The low levels of an electron and 7 charges in a centred stretched octahedron

Centre 1 (charge 6) is at (0,0,0); centres 2–5 (charge −0.25) are at height z = 0, 3 from the z axis, at azimuths 0°, 90°, 180° and 270°; centre 6 (charge −0.25) is at (0,0,3.75); centre 7 (charge −0.25) is at (0,0,−3.75). They are held fixed. An electron in ℝ³, at distances r₁, …, r₇ from them, has H = −½Δ − 6/r₁ + 0.25/r₂ + … + 0.25/r₇ in atomic units. Which levels lie below −1.125, and in what order?

Bounds are rounded outwards (lower ones down, upper ones up). Gaps come from the printed bounds.

The point group D₄h makes the sites within {2–5} and {6,7} equivalent. Its 10 symmetry sectors are named here by a function that belongs to each, about the centroid, (s) being the invariant one and φ the azimuth; (x,y) and (xz) are 2-fold. The second level of (s) is called 2(s). One s orbital on each of the 7 sites spans 3×(s), (x,y), (z) and (x²−y²), and the 21 p orbitals span 2×(s), 4×(x,y), 3×(z), (xy), 2×(xz), (x²−y²), (z(x²−y²)) and (sin 4φ).

Charge 6 alone has shells at −18, −9/2 and −2, and the others add 0.467 at its site. First-order perturbation theory within each shell is uncertified, and its states, described in brackets, needn't resemble the true ones. Matched to each sector's levels by rank, it puts 1(s) (1s) near −17.53, 1(z) (2p) near −4.036, 2(s) (2s) near −4.033, 1(x,y) (2p) near −4.032, 2(z) (3p) near −1.552, 3(s) (mostly 3s) near −1.550, 1(xz) (3d) near −1.546, 1(xy) (3d) near −1.539, 2(x,y) (3p) near −1.531, 4(s) (mostly 3d) near −1.524 and 1(x²−y²) (3d) near −1.513.

By Birman–Schwinger, the levels below −(1.5)²/2 are as many as the eigenvalues above 1.5 of Σ ZᵢPᵢₙ/n, where Zᵢ is site i's charge and Pᵢₙ projects on its shell n of Sturmians (hydrogen orbitals with exponent 1.5) in the inner product of −½Δ + 1.125. Past shell N, 0 ≤ 1/n ≤ 1/(N+1). The count is largest with 1/(N+1) for the charge 6 and 0 for the negative ones, and smallest the other way round. The larger count is finite once 6/(N+1) < 1.5, from N = 4 on. Interval arithmetic gives these numbers of levels in each sector, and of states in all:
N | (s) | (x,y) | (z) | (xy) | (xz) | (x²−y²) | others | states | time
2 | ≥2 | ≥1 | ≥1 | ≥0 | ≥0 | ≥0 | ≥0 | ≥5 | 30 ms
3 | ≥4 | ≥2 | ≥2 | ≥1 | ≥1 | ≥1 | ≥0 | ≥14 | 50 ms
4 | 4 | 2 | 2 | 1 | 1 | 1 | 0 | 14 | 0.1 s
So exactly 14 states, not counting spin, lie below −1.125.

Moving the exponent from 1.5 until a count changes encloses each level E.
level | N=4 (0.4 s) | N=8 (0.8 s) | N=12 (5.3 s) | functions | last gap/(−E)
1(s) | [−18.1, −16.2] | [−18.00, −17.01] | [−17.87, −17.28] | 395 | 3%
2(s) | [−4.43, −3.61] | [−4.12, −3.85] | [−4.11, −3.93] | 395 | 5%
3(s) | [−1.90, −1.37] | [−1.65, −1.50] | [−1.576, −1.529] | 395 | 3%
4(s) | [−1.78, −1.31] | [−1.59, −1.44] | [−1.553, −1.480] | 395 | 5%
1(x,y) | [−4.47, −3.63] | [−4.27, −3.93] | [−4.12, −3.99] | 616 | 3%
2(x,y) | [−1.79, −1.32] | [−1.63, −1.45] | [−1.594, −1.499] | 616 | 6%
1(z) | [−4.49, −3.63] | [−4.27, −3.93] | [−4.13, −4.00] | 341 | 3%
2(z) | [−1.78, −1.33] | [−1.65, −1.47] | [−1.612, −1.518] | 341 | 6%
1(xy) | [−1.87, −1.37] | [−1.65, −1.51] | [−1.567, −1.531] | 284 | 2%
1(xz) | [−1.89, −1.38] | [−1.65, −1.51] | [−1.574, −1.539] | 517 | 2%
1(x²−y²) | [−1.87, −1.34] | [−1.63, −1.48] | [−1.545, −1.506] | 326 | 3%
Of 47 pairs of levels in different sectors, these columns order 24, 24 and 24. N = 12 proves 1(s) < (1(z), 1(x,y), 2(s), not fully ordered) < (2(z), 2(x,y), 3(s), 1(xz), 1(xy), 4(s), 1(x²−y²), not fully ordered).

The counts are also what Lehmann's method needs. If (H−λ)(H+1.125) is negative on the span of m independent trial functions of a sector, the top m of its counted levels lie above λ. With Ritz's upper bounds, even-tempered s, p, d and f Gaussians of that symmetry give
1(s) in [−17.53411, −17.53330], 2(s) in [−4.03410, −4.03329], 3(s) in [−1.5531, −1.5504] and 4(s) in [−1.5280, −1.5254] (180 functions, 40 s);
1(x,y) in [−4.03219, −4.03180] and 2(x,y) in [−1.5352, −1.5336] (162 functions, 85 s);
1(z) in [−4.03671, −4.03630] and 2(z) in [−1.5542, −1.5525] (113 functions, 27 s);
1(xy) in [−1.5417, −1.5388] (54 functions, 15 s);
1(xz) in [−1.5489, −1.5462] (86 functions, 47 s);
1(x²−y²) in [−1.5161, −1.5140] (97 functions, 25 s).
Taking the better of each pair of bounds, 1(s) < 1(z) < 2(s) < 1(x,y) < (2(z), 3(s), overlapping) < 1(xz) < 1(xy) < 2(x,y) < 4(s) < 1(x²−y²).

The first excitation, to 1(z), costs between 13.4 and 13.5. Among the pairs of levels in different sectors that the first-order estimate orders, these bounds confirm 46 and reverse none.

With all lengths times 1.5, N = 12 gives 1(s) in [−18.00, −17.31], 1(z) in [−4.35, −4.11], 2(s) in [−4.25, −4.06], 1(x,y) in [−4.35, −4.11], 2(z) in [−1.76, −1.64], 3(s) in [−1.755, −1.671], 1(xz) in [−1.756, −1.672], 1(xy) in [−1.753, −1.669], 2(x,y) in [−1.75, −1.63], 4(s) in [−1.720, −1.622] and 1(x²−y²) in [−1.749, −1.665]. These enclosures don't show that any pair changes order.